Temple and Schur bounds for Ni₆ as a centred wheel with 5 spokes

All 6 sites are Ni²⁺ (s = 1). H = Σ J Sᵢ·Sⱼ over 10 bonds (model values, cm⁻¹):
J = 24 on 1–6
J = 20 on 2–6, 3–6, 4–6, 5–6
J = −8 on 1–2, 1–5, 2–3, 3–4, 4–5
Bound E(S), the lowest energy of total spin S, and find the ground state's spin.

Bounds are rounded outwards (lower ones down, upper ones up), and the squared elements w and the terms of Schur's sum are rounded up. Errors and differences come from the printed numbers.

With S(…) summing spins, H is H₀ = −8 S(1,4)·S₅ − 8 S₂·S₃ + 20 S(1…5)·S₆ plus V = −8 S₁·S₂ + 4 S₁·S₆ − 8 S₃·S₄. If S(1,4), S(1,4,5), S(2,3) and S(1…5) have spins a, b, c and d, H₀ has Kambe's levels ε = 4 a(a+1) − 4 b(b+1) − 4 c(c+1) − 10 d(d+1) + 10 S(S+1) + 4. Piece by piece,
  −8 S₁·S₂ ≥ −8×1×1 = −8
  4 S₁·S₆ ≥ −4×1×(1 + 1) = −8
  −8 S₃·S₄ ≥ −8×1×1 = −8
So V ≥ −8 − 8 − 8 = −24.

By Weyl, a sector's nth level is at least its nth ε − 24; ρ is this bound for n = 2. Its first Kambe state has ⟨H⟩ = η ≥ E, where each bond of V adds J × projection factors × the dot product of the groups it joins. V's squared elements w to other states follow from 6j symbols, and only nonzero ones are listed. Temple gives E ≥ η − Σw/(ρ − η) if η < ρ. The Schur complement gives E ≥ L if L < ρ and Σ w/(ε − 24 − L) ≤ η − L.

S = 4, 15 multiplets: (a, b, c, d) = (2, 3, 2, 5) at ε = −144, (2, 3, 2, 4) at −44, (1, 2, 2, 4) at −36, (2, 3, 1, 4) at −28, …
  η = −144 − 8×(1/3)×(1/2)×6 + 4×(1/5)×(−6) − 8×(1/2)×(1/3)×6 = −164.8, and ρ = −68.
  To (2, 3, 2, 4) at −44: w = 4²×88/675 < 2.086
  To (1, 2, 2, 4) at −36: w = 4²×22/45 < 7.823
  To (2, 2, 2, 4) at −20: w = 4²×22/135 < 2.608
  Temple: E ≥ −164.8 − 12.517/96.8 ≥ −164.930.
  Schur: L = −164.918 works, as 2.086/96.918 + 7.823/104.918 + 2.608/120.918 ≤ 0.0216 + 0.0746 + 0.0216 = 0.1178 ≤ 0.118.

S = 3, 29 multiplets: (a, b, c, d) = (2, 3, 2, 4) at ε = −124, (1, 2, 2, 4) at −116, (2, 3, 1, 4) at −108, (2, 2, 2, 4) at −100, …
  η = −124 − 8×(1/3)×(1/2) + 4×(13/60)×(−5) − 8×(1/2)×(1/3) = −131, and ρ = −140.
  To (1, 2, 2, 4) at −116: w = (−2×8 − 4 + 2×8)²×5/48 < 1.667
  To (2, 2, 2, 4) at −100: w = (−2×8 − 4 − 2×8)²×5/144 = 45
  To (2, 3, 2, 3) at −44: w = 4²×25/112 < 3.572
  To (1, 2, 2, 3) at −36: w = 4²×45/112 < 6.429
  To (2, 2, 2, 3) at −20: w = 4²×15/112 < 2.143
  Temple fails, as η ≥ ρ.
  Schur: L = −140.263 works, as 1.667/0.263 + 45/16.263 + 3.572/72.263 + 6.429/80.263 + 2.143/96.263 ≤ 6.3385 + 2.7671 + 0.0495 + 0.0801 + 0.0223 = 9.2575 ≤ 9.263.

Diagonalization certifies −164.900961 ≤ E(4) ≤ −164.900960. Errors from that upper end, relative to η − E ≈ −164.8 + 164.90096 = 0.10096, with Schur and Ritz keeping the lowest Kambe states exactly:
  Weyl: ≥ −168 (3070%)
  Temple: ≥ −164.930 (29%)
  1 state: ≥ −164.918 (17%), ≤ −164.8 (100%)
  2 states: ≥ −164.912 (11%), ≤ −164.817 (83%)
  3 states: ≥ −164.9025 (1.5%), ≤ −164.882 (19%)
  5 states: ≥ −164.900969 (<0.01%), ≤ −164.900886 (0.073%)
Second-order perturbation theory, −164.8 − 2.086/100 − 7.823/108 − 2.608/124 ≈ −164.914, is too low by 13% of η − E.

For other spins Weyl gives E(2) ≥ −128 from (2, 3, 2, 3), E(1) ≥ −108 from (2, 3, 2, 2), E(0) ≥ −88 from (2, 3, 2, 1), and no less for the rest. So S = 4 is lowest, by between −140.263 + 164.90096 = 24.63796 and −131 + 164.900961 = 33.900961 cm⁻¹.